Hydrogen in a spherical cavity with a harmonic potential: hypervirial bounds

In atomic units, H = −½∇² − 1/r + 0.125r² acts in the 3D continuum region r < 3, with ψ = 0 at r = 3. Use moments of the density to locate E, the second level with ℓ = 3, and its force on the wall at r = R = 3, meaning −∂E/∂R at fixed potential. Levels are counted within that sector.

Bounds, including intermediate ones, are rounded outwards (lower ones down, upper ones up). Gaps come from the printed numbers.

With r = 3x and e = 18E, u = r × (radial function) obeys −u″ + Qu = eu, where Q = 12/x² − 6/x + (81/4)x². Let ∫u² dx = 1 and w = u′(1)². For g(0) = 0, the commutator with g∂ + ∂g gives ⟨Dg⟩ = g(1)w, where Dg = ½g‴ + 2(e − Q)g′ − Q′g. So
  g = x: w = 2e + 6⟨1/x⟩ − 81⟨x²⟩
  g = x²: w = 4e⟨x⟩ − 24⟨1/x⟩ + 18 − (243/2)⟨x³⟩
  g = x³: w = 6e⟨x²⟩ − 45 + 30⟨x⟩ − 162⟨x⁴⟩
  g = x⁴: w = 8e⟨x³⟩ − 60⟨x⟩ + 42⟨x²⟩ − (405/2)⟨x⁵⟩
  g = x⁵: w = 10e⟨x⁴⟩ − 66⟨x²⟩ + 54⟨x³⟩ − 243⟨x⁶⟩
  g = x⁶: w = 12e⟨x⁵⟩ − 60⟨x³⟩ + 66⟨x⁴⟩ − (567/2)⟨x⁷⟩
  g = x⁷: w = 14e⟨x⁶⟩ − 39⟨x⁴⟩ + 78⟨x⁵⟩ − 324⟨x⁸⟩
  g = x⁸: w = 16e⟨x⁷⟩ + 90⟨x⁶⟩ − (729/2)⟨x⁹⟩
If Dg > 0 inside and g(1) ≤ 0, the two sides have opposite signs, so no level has that e. Dg is linear in e, so checking two energies excludes all between. The windows below are placed knowing the levels, from local-energy bounds.

g = 4x − 58x² + 355x³ − 1156x⁴ + 2121x⁵ − 2186x⁶ + 1178x⁷ − 258x⁸ has g(1) = 0 and
  x·Dg = e(8x − 232x² + 2130x³ − 9248x⁴ + 21210x⁵ − 26232x⁶ + 16492x⁷ − 4128x⁸) + 1416 − 17019x + 80010x² − 188862x³ + 252741x⁴ − 247728x⁵ + 325974x⁶ − 538623x⁷ + 619731x⁸ − 381672x⁹ + 94041x¹⁰.
At e = 66 that is 1416 − 16491x + 64698x² − 48282x³ − 357627x⁴ + 1152132x⁵ − 1405338x⁶ + 549849x⁷ + 347283x⁸ − 381672x⁹ + 94041x¹⁰, which stays above 1.7 on 0 < x < 1, coming closest near x = 0.80.
At e = 70 that is 1416 − 16459x + 63770x² − 39762x³ − 394619x⁴ + 1236972x⁵ − 1510266x⁶ + 615817x⁷ + 330771x⁸ − 381672x⁹ + 94041x¹⁰, which stays above 1.5 on 0 < x < 1, coming closest near x = 0.28.
This excludes 66 ≤ e ≤ 70.

g = 16x − 216x² + 1211x³ − 3421x⁴ + 4455x⁵ − 7730x⁷ + 9996x⁸ − 5445x⁹ + 1134x¹⁰ has g(1) = 0 and
  x·Dg = e(32x − 864x² + 7266x³ − 27368x⁴ + 44550x⁵ − 108220x⁷ + 159936x⁸ − 98010x⁹ + 22680x¹⁰) + 5280 − 58383x + 241590x² − 439008x³ + 266814x⁴ + 105288x⁵ + (179625/2)x⁶ − 509625x⁷ − 392094x⁸ + 2633796x⁹ − 3643542x¹⁰ + 2205225x¹¹ − 505197x¹².
At e = 80 that is 5280 − 55823x + 172470x² + 142272x³ − 1922626x⁴ + 3669288x⁵ + (179625/2)x⁶ − 9167225x⁷ + 12402786x⁸ − 5207004x⁹ − 1829142x¹⁰ + 2205225x¹¹ − 505197x¹², which stays above 1 on 0 < x < 1, coming closest near x = 0.51.
At e = 84 that is 5280 − 55695x + 169014x² + 171336x³ − 2032098x⁴ + 3847488x⁵ + (179625/2)x⁶ − 9600105x⁷ + 13042530x⁸ − 5599044x⁹ − 1738422x¹⁰ + 2205225x¹¹ − 505197x¹², which stays above 0.69 on 0 < x < 1, coming closest near x = 0.49.
This excludes 80 ≤ e ≤ 84.

Local-energy bounds show that the second level is the only one between e = 84 and 144, with the next Δ ≈ 77.1 higher. For each degree of g, linear programs extend chains of excluded windows inwards from those two values until the steps become small, each aimed part of the way to the known level and checked exactly. On what is left, any g with g(1) = 1 puts w between the extremes of Dg.
degree | new windows | e ≥ | e ≤ | gap/Δ | w ≥ | w ≤ | seconds
4 | 0 | 84 | 144 | 0.78 | – | – | 0.05
6 | 0 | 84 | 144 | 0.78 | – | – | 0.07
8 | 0 | 84 | 144 | 0.78 | – | – | 0.1
10 | 3 | 93 | 144 | 0.66 | – | – | 0.2
12 | 3 | 102 | 144 | 0.54 | – | – | 0.3
14 | 12 | 104.4 | 106.2 | 0.023 | 187.7 | 191.4 | 0.7
16 | 13 | 105.29 | 105.54 | 0.0032 | 189.52 | 190.03 | 1
The best of these give 5.849 ≤ E ≤ 5.864, and the force w/(2R³) = w/54 lies between 3.5096 and 3.5191.

The eigenfunction has e ≈ 105.4, ⟨1/x⟩ ≈ 1.893, ⟨x⟩ ≈ 0.5990 and ⟨x²⟩ ≈ 0.4003 (uncertified), so the first relation reads w ≈ 210.8 + 11.4 − 32.4 ≈ 190.